Contact forces on a line: energy bounds for ABC with masses 1 : 1 : 1

Particles on a continuous line, at zero total momentum, have H = Σpᵢ²/2mᵢ − Σgᵢⱼ δ(xᵢ − xⱼ), with ħ = 1, masses m_A = 1, m_B = 1 and m_C = 1, and couplings g_AC = 4, g_BC = 0 and g_AB = 1, 2 or 5. Bound the bottom E of the spectrum of ABC, and test its stability.

Bounds given as decimals are rounded outwards (lower ones down, upper ones up), and decimal values of ε down. Percentages come from the printed numbers.

Pairs. If the kinetic energy is shared out as Σaᵢⱼpᵢⱼ², with pᵢⱼ conjugate to xᵢ − xⱼ, each attractive pair contributes at least −g²/4a. With μ the reduced mass, the naive a = 1/(4μ) drops the pairs' overall motion, and Hall and Post's a = (mᵢ + mⱼ)/(2μΣm) does not. Their optimized version also mixes spectators' momenta into each pᵢⱼ (particles are numbered alphabetically). Percentages are gaps to the best upper bound, relative to its size.
For g_AB = 1, the attractive pairs AB and AC get a = (1/2, 1/2) and E ≥ −1/2 − 8 = −17/2 (97%), or a = (2/3, 2/3) and E ≥ −3/8 − 6 = −51/8 (48%). With p₁₂ = (p₁ − p₂)/2 + (125/276)p₃ and p₁₃ = (p₁ − p₃)/2 + (1/28)p₂, the shares can be a = (0.7805, 0.9982), rounded down, and E ≥ −4.328 (0.56%).
For g_AB = 2, the attractive pairs AB and AC get a = (1/2, 1/2) and E ≥ −2 − 8 = −10 (94%), or a = (2/3, 2/3) and E ≥ −3/2 − 6 = −15/2 (46%). With p₁₂ = (p₁ − p₂)/2 + (15/41)p₃ and p₁₃ = (p₁ − p₃)/2 + (3/28)p₂, the shares can be a = (0.84642, 0.98467), rounded down, and E ≥ −5.244 (1.7%).
For g_AB = 5, the attractive pairs AB and AC get a = (1/2, 1/2) and E ≥ −25/2 − 8 = −41/2 (92%), or a = (2/3, 2/3) and E ≥ −75/8 − 6 = −123/8 (44%). With p₁₂ = (p₁ − p₂)/2 + (8/43)p₃ and p₁₃ = (p₁ − p₃)/2 + (17/61)p₂, the shares can be a = (0.95545, 0.90530), rounded down, and E ≥ −10.96 (2.6%).

Orderings. Cut space into the orderings of the particles, and split each contact's g into shares y and y′ for the two orderings that meet there. In one ordering, give the particles numbers u that step up by y from left to right. Completing the squares |∂ᵢΨ + 2mᵢuᵢΨ|², with Σmu shifted to 0, absorbs those shares and leaves the energy ε = −2[Σmu² − (Σmu)²/Σm], so E ≥ min ε. One choice is y = g/2. Another is Barta's, 2mᵢuᵢ = −∂ᵢ ln ψ for ψ = exp(−Σκᵢⱼ|xᵢ − xⱼ|) with κ = μg, and then ε is ψ's local energy. Mirror images are counted together.
For g_AB = 1, κ = 1/2 (AB), 2 (AC) and 0 (BC).
ordering | ε for y = g/2 | 2mu from ψ | its ε
ABC | −1/3 | −5/2, 1/2, 2 | −21/4
ACB | −16/3 | −5/2, 2, 1/2 | −21/4
BAC | −7 | −1/2, −3/2, 2 | −13/4
Halving is limited by BAC, where u = (0, 1/2, 5/2) and E ≥ −2[13/2 − 3²/3] = −7 (63%). Barta's choice is limited by ABC, and gives E ≥ −21/4 (22%).
For g_AB = 2, κ = 1 (AB), 2 (AC) and 0 (BC).
ordering | ε for y = g/2 | 2mu from ψ | its ε
ABC | −4/3 | −3, 1, 2 | −7
ACB | −16/3 | −3, 2, 1 | −7
BAC | −28/3 | −1, −1, 2 | −3
Halving is limited by BAC, where u = (0, 1, 3) and E ≥ −2[10 − 4²/3] = −28/3 (81%). Barta's choice is limited by ABC, and gives E ≥ −7 (36%).
For g_AB = 5, κ = 5/2 (AB), 2 (AC) and 0 (BC).
ordering | ε for y = g/2 | 2mu from ψ | its ε
ABC | −25/3 | −9/2, 5/2, 2 | −61/4
ACB | −16/3 | −9/2, 2, 5/2 | −61/4
BAC | −61/3 | −5/2, 1/2, 2 | −21/4
Halving is limited by BAC, where u = (0, 5/2, 9/2) and E ≥ −2[53/2 − 7²/3] = −61/3 (90%). Barta's choice is limited by ABC, and gives E ≥ −61/4 (43%).

Best shares. Maximizing min ε, with y + y′ ≥ g at each contact, is a convex problem, whose solution is rounded here. The last column compares its multipliers with the orderings' probabilities in the best one-term trial state, each rounded so that they add up to 1. For g_AB = 1:
ordering | y | ε | probability
ABC | 1.428, 0.595 | −4.324 | 0.139 / 0.119
ACB | 2.023, −0.595 | −4.324 | 0.435 / 0.421
BAC | −0.428, 1.977 | −4.328 | 0.426 / 0.460
So E ≥ −4.328, and with six decimals in y, E ≥ −4.326 (0.51%, 0.05 s).
For g_AB = 2:
ordering | y | ε | probability
ABC | 1.79, 0.35 | −5.271 | 0.226 / 0.191
ACB | 2.13, −0.35 | −5.219 | 0.388 / 0.365
BAC | 0.21, 1.87 | −5.245 | 0.386 / 0.444
So E ≥ −5.271, and with six decimals in y, E ≥ −5.241 (1.7%, 0.01 s).
For g_AB = 5:
ordering | y | ε | probability
ABC | 2.94, −0.16 | −10.94 | 0.343 / 0.305
ACB | 2.78, 0.16 | −10.94 | 0.289 / 0.253
BAC | 2.06, 1.22 | −11.00 | 0.368 / 0.442
So E ≥ −11.00, and with six decimals in y, E ≥ −10.96 (2.6%, 0.01 s).

Upper bounds. The state exp(−Σ c × gap between neighbours) is continuous if each rate c depends only on the two groups that the gap separates, and an ordering then has weight Π1/c, as does its mirror image.
For g_AB = 1, ψ has c = 5/2 (A|BC), 1/2 (B|AC) and 2 (C|AB), and the weighted mean of its ε gives E ≤ −17/4. Rates (2.4, 0.62, 2.2) give −4.292, and a sum of six such terms gives −4.304 (0.4 s).
For g_AB = 2, ψ has c = 3 (A|BC), 1 (B|AC) and 2 (C|AB), and the weighted mean of its ε gives E ≤ −5. Rates (2.8, 1.2, 2.3) give −5.111, and a sum of six such terms gives −5.154 (0.8 s).
For g_AB = 5, ψ has c = 9/2 (A|BC), 5/2 (B|AC) and 2 (C|AB), and the weighted mean of its ε gives E ≤ −41/4. Rates (4.2, 2.9, 2.4) give −10.55, and a sum of six such terms gives −10.68 (0.9 s).

Result. The same method bounds the fragments, whose energies are the break-up thresholds. For g_AB = 1, −4.326 ≤ E ≤ −4.304. The thresholds obey E(AC) ≥ −4, E(AB) ≥ −1/4 and E(BC) ≥ 0, so ABC is stable by at least 0.30. For g_AB = 2, −5.241 ≤ E ≤ −5.154. The thresholds obey E(AC) ≥ −4, E(AB) ≥ −1 and E(BC) ≥ 0, so ABC is stable by at least 1.1. For g_AB = 5, −10.96 ≤ E ≤ −10.68. The thresholds obey E(AB) ≥ −25/4, E(AC) ≥ −4 and E(BC) ≥ 0, so ABC is stable by at least 4.4.